Handy–Bessis bounds for a symmetric top in the potential 6 cos θ + 15 cos²θ, with M = 2 and K = 1

A symmetric top, whose axis is at an angle θ to a field, has H = J² + V with V = 6 cos θ + 15 cos²θ. Energies are in units of the rotational constant B, and leave out the constant (A − B)K². The angular momentum is M = 2 about the field and K = 1 about the axis, and J is not truncated. Bound the lowest level of this sector, E₀.

Bounds, including derived ones, are rounded outwards (lower ones down, upper ones up). Widths and widening factors come from the printed numbers.

Let z = cos θ, with a prime for d/dz. The lowest state has no node, so μₜ = ∫zᵗ Gψ dz, with G = (1 − z)^(1/2) (1 + z)^(3/2), are the moments of a positive measure. For a test function Gh, (H − E)Gh = GR with
  R = (z² − 1)h″ + (6z − 2)h′ + (15z² + 6z + 6 − E)h.
At E = E₀, ∫GRψ dz = 0. Taking h = zᵗ gives
  15μₜ₊₂ + 6μₜ₊₁ + [(t + 2)(t + 3) − E]μₜ − 2tμₜ₋₁ − t(t − 1)μₜ₋₂ = 0
With μ₀ = 1, in terms of E and μ₁,
  μ₂ = (−6 + E − 6μ₁)/15
  μ₃ = (22 − 2E − 48μ₁ + 5Eμ₁)/75
  μ₄ = (618 − 118E + 5E² + 1188μ₁ − 60Eμ₁)/1125
  μ₅ = (−5436 + 796E − 20E² + 6174μ₁ − 870Eμ₁ + 25E²μ₁)/5625
  μ₆ = (−110964 + 26394E − 1520E² + 25E³ − 342324μ₁ + 26760Eμ₁ − 450E²μ₁)/84375

Their Hankel matrix must be positive, also when weighted by 1 − z². For instance,
  μ₂ − μ₁² = (−6 + E − 6μ₁ − 15μ₁²)/15 ≥ 0
  μ₂μ₄ − μ₃² = (−1032 + 318E − 32E² + E³ − 900μ₁ + 204Eμ₁ − 6E²μ₁ − 2808μ₁² + 360Eμ₁² − 15E²μ₁²)/3375 ≥ 0
Where that fails, some h has R > 0, which the integral above forbids at E₀. At E = 7,
  h = z² − 100z + 160
  h′ = 2z − 100
  h″ = 2
  R = 15z⁴ − 1494z³ + 1813z² + 456z + 38
R is positive for −1 < z < 1, with minimum 12 at z ≈ −0.111. As h > 0 too, the local energy E + R/h exceeds E, and E₀ > 7 (Barta).
At E = 8.922,
  h = z⁶ − 5z⁵ + 20z³ − 10.9z² − 31.2z + 28.81
  h′ = 6z⁵ − 25z⁴ + 60z² − 21.8z − 31.2
  h″ = 30z⁴ − 100z³ + 120z − 21.8
  R = 15z⁸ − 69z⁷ + 33.078z⁶ + 52.61z⁵ − 23.5z⁴ − 11.84z³ + 4.1998z² + 0.4264z + 0.01718
R is positive for −1 < z < 1, with minimum 0.0075 at z ≈ −0.0437. Also h > 0, so E₀ > 8.922.
At E = 13,
  h = z² + z − 1.5
  h′ = 2z + 1
  h″ = 2
  R = 15z⁴ + 21z³ − 9.5z² − 14z + 6.5
R is positive for −1 < z < 1, with minimum 0.69 at z ≈ 0.503. Here h changes sign at z ≈ 0.823. Kept only where h < 0, so that hR < 0, the test function is a trial state of energy below E, so E₀ < 13.
At E = 9.1,
  h = z⁴ − 5z³ + 2.9z² + 7.6z − 7
  h′ = 4z³ − 15z² + 5.8z + 7.6
  h″ = 12z² − 30z + 5.8
  R = 15z⁶ − 69z⁵ + 46.4z⁴ + 18.9z³ − 9.79z² − 1.56z + 0.7
R is positive for −1 < z < 1, with minimum 0.080 at z ≈ 0.297. Here h < 0, so the local energy E + R/h is below E, and E₀ < 9.1.
The table has the best bounds found as more moments are used, each with an exactly checked h. Diagonalization guides the search for E. The interval's width is relative to the first excitation energy in this sector, E₁ − E₀ ≈ 8.88.

moments up to | matrix size | E₀ | width | seconds
z² | 2 | [5.3, 27.1] | 2.5 | 0.02
z⁴ | 3 | [7.7, 11.9] | 0.47 | 0.02
z⁶ | 4 | [8.73, 9.07] | 0.038 | 0.02
z⁸ | 5 | [8.924, 8.941] | 0.0019 | 0.03
z¹⁰ | 6 | [8.93081, 8.93131] | 5.6×10⁻⁵ | 0.03
z¹² | 7 | [8.9311103, 8.931121] | 1.2×10⁻⁶ | 0.03
z¹⁴ | 8 | [8.93111438, 8.93111455] | 1.9×10⁻⁸ | 0.04

With moments up to z⁶: leaving out the matrix weighted by 1 − z² widens the interval to [8.65, 9.09], by a factor of 1.3.

Perturbation theory about the free top multiplies its lowest state by 1 + h₁ + h₂ + …, with
  h₁ = (−24z − 15z²)/14
  h₂ = (6438z + 10938z² + 12250z³ + 3675z⁴)/8232
Its partial sums, of the terms as rounded, compare with the best bounds on E₀ as follows.

order | energy term | sum | (sum − nearer bound)/(E₁ − E₀)
0 and 1 | 81/7 ≈ 11.571 | 11.571 | 0.30
2 | −1448/343 ≈ −4.222 | 7.349 | −0.18
3 | ≈ 1.393 | 8.742 | −0.021
4 | ≈ 1.395 | 10.137 | 0.14
5 | ≈ −1.590 | 8.547 | −0.043
6 | ≈ −0.788 | 7.759 | −0.13

Let E* be the lowest level for M = 3. With test functions (1 − z) (1 + z)² h,
  R = (z² − 1)h″ + (8z − 2)h′ + (15z² + 6z + 12 − E)h
  15μₜ₊₂ + 6μₜ₊₁ + [(t + 3)(t + 4) − E]μₜ − 2tμₜ₋₁ − t(t − 1)μₜ₋₂ = 0
  μ₂ = (−12 + E − 6μ₁)/15
  μ₃ = (34 − 2E − 88μ₁ + 5Eμ₁)/75
  μ₄ = (1746 − 198E + 5E² + 1728μ₁ − 60Eμ₁)/1125
At E = 14.4,
  h = z⁴ + 20z³ − 16z² − 47z + 52.4
  h′ = 4z³ + 60z² − 32z − 47
  h″ = 12z² + 120z − 32
  R = 15z⁶ + 306z⁵ − 78.4z⁴ − 257z³ + 122.4z² − 4.8z + 0.24
R is positive for −1 < z < 1, with minimum 0.19 at z ≈ 0.0210. Also h > 0, so E* > 14.4.
At E = 14.65,
  h = z⁴ − 20z³ + 18.3z² + 39z − 44.6
  h′ = 4z³ − 60z² + 36.6z + 39
  h″ = 12z² − 120z + 36.6
  R = 15z⁶ − 294z⁵ + 195.85z⁴ + 139.8z³ − 46.095z² − 12.15z + 3.59
R is positive for −1 < z < 1, with minimum 0.20 at z ≈ −0.409. Here h < 0, so the local energy E + R/h is below E, and E* < 14.65.
Moments up to z¹⁴ put E* in [14.54011183, 14.54011189], and E* − E₀ in [5.60899728, 5.60899751].